Casimir bounds for Ni₆ as an offset stack of two triangles

All 6 sites are Ni²⁺ (s = 1). H = Σ J Sᵢ·Sⱼ over 9 bonds (model values, cm⁻¹):
J = 12 on 3–4
J = 8 on 1–2, 1–3, 2–3, 4–5, 4–6, 5–6
J = 4 on 2–4, 3–5
Bound E₀, the lowest of its 729 energies, by splitting H into solvable pieces.

Bounds are rounded outwards (lower ones down, upper ones up). Gaps, the slack and its shares come from the printed numbers.

If H is a sum of pieces, E₀ is at least the sum of their lowest eigenvalues. S(A) sums the spins on the sites A, so S(A)² = Σ s(s+1) + 2Σ Sᵢ·Sⱼ. Two such spins of sizes a and b, coupled to c (written a ⊗ b → c), have S(A)·S(B) = [c(c+1) − a(a+1) − b(b+1)]/2. Images are under (1 6)(2 5)(3 4).

Minimizing each bond, E₀ ≥ −6×8×1×(1 + 1) − 2×4×1×(1 + 1) − 12×1×(1 + 1) = −136. That would need S₃·S(1,2,4,5) = −4×2 = −8, below its minimum −5.

A star is a site with some of its neighbours. A linear program shares the couplings among stars:
  4 S₃·S(1,2,4,5) ≥ −4×1×(4 + 1) = −20; likewise S₄·S(2,3,5,6)
  4 S₁·S(2,3) ≥ −4×1×(2 + 1) = −12; likewise S₆·S(4,5)
  4 S₂·S(1,3) ≥ −4×1×(2 + 1) = −12; likewise S₅·S(4,6)
  4 S₃·S₄ ≥ −4×1×(1 + 1) = −8
Pairs in several pieces get their full J: 2×4 = 8 on 1–2, 1–3, 2–3; 3×4 = 12 on 3–4 (and pairs equivalent by symmetry). So E₀ ≥ −2×20 − 2×12 − 2×12 − 8 = −96. No weights do better: ⟨Sᵢ·Sⱼ⟩ = −2 on 1–2, 3–4, 5–6; −1 on 1–3, 2–3, 2–4, 3–5, 4–5, 4–6 obeys all such inequalities at this energy. But it makes S(1,2,3)² = 6 + 2×(−2 − 2×1) = −2, below its minimum 0.

Adding triangles:
  4 S(1,2,3)² ≥ 0; likewise S(4,5,6)²
  4 S₃·S(4,5) ≥ −4×1×(2 + 1) = −12; likewise S₄·S(2,3)
  4 S₃·S₄ ≥ −4×1×(1 + 1) = −8
Pairs in several pieces get their full J: 3×4 = 12 on 3–4 (and pairs equivalent by symmetry). Subtract the squares' s(s+1) terms, 24×2 = 48. So E₀ ≥ −2×12 − 8 − 48 = −80. Bicliques such as S(1,4)·S(2,3) gain nothing.

S(A)², S(B)² and S(A)·S(B) commute, so mixed pieces are solvable too, bonded or not:
  4 S(2,5)·S(3,4) + 6 S(3,4)² is least at 2 ⊗ 1 → 1: 4×(−3) + 6×2 = 0
  8 S₁·S(2,3) + 2 S(2,3)² is least at 1 ⊗ 2 → 1: 8×(−3) + 2×6 = −12 [2 images]
Pairs in several pieces get their full J: 2×4 = 8 on 2–3 (and pairs equivalent by symmetry). Subtract the squares' s(s+1) terms, 20×2 = 40. So E₀ ≥ −2×12 − 40 = −64.

Any state's mean energy bounds E₀ from above. A collinear state with 2, 3, 6 down frustrates 2–3, 4–5 and gives −12 − 4×8 − 2×4 + 2×8 = −36. In a coupled state Sᵢ acts as gᵢS(A) (projection theorem), with g = 1 at first. Joining A to B adds the energy K times the product S(A)·S(B), where K = Σ J gᵢgⱼ over the bonds between them:
  S₁ with S₂, 1 ⊗ 1 → 0: product (0 − 2 − 2)/2 = −2, K = 8, energy −16.
  S₃ with S₄, 1 ⊗ 1 → 0: product (0 − 2 − 2)/2 = −2, K = 12, energy −24.
  S₅ with S₆, 1 ⊗ 1 → 0: product (0 − 2 − 2)/2 = −2, K = 8, energy −16.
So E₀ ≤ −2×16 − 24 = −56, with S = 0.

method | certified E₀ | relative gap to −59.669
9 bonds | ≥ −136.000 | 128%
+ 32 stars | ≥ −96.000 | 61%
+ 4 triangles | ≥ −80.000 | 34%
+ 3 bicliques | ≥ −80.000 | 34%
3 pieces as above | ≥ −64.000 | 7.3%
SDP, ⟨O†O⟩ ≥ 0 for O linear in the spins (9 moments, <0.1 s) | ≥ −74.599 | 25%
SDP, O quadratic (75 moments, <0.1 s) | ≥ −60.433 | 1.3%
collinear | ≤ −36.000 | 40%
coupled | ≤ −56.000 | 6.1%
diagonalization (blocks ≤ 40, <0.1 s) | −59.670 to −59.669 | 0

Uncertified ⟨Sᵢ·Sⱼ⟩, averaged over images, in the ground state (coupled state in brackets): −1.856 (−2.000) on 1–2, −0.792 (0.000) on 1–3, 0.636 (0.000) on 2–3, −0.869 (0.000) on 2–4, −1.711 (−2.000) on 3–4. The last split's slack, −59.669 + 64 = 4.331, divides among its pieces by how far their means in that state (from unrounded correlations) exceed their minima:
piece | mean | minimum | share with images
8 S₁·S(2,3) + 2 S(2,3)² | −10.64 | −12 | 63%
4 S(2,5)·S(3,4) + 6 S(3,4)² | 1.6 | 0 | 37%

Diagonalization finds S = 0 for the ground state. It puts other total spins, led by 1, above −56.252, so at least 3.417 cm⁻¹ higher.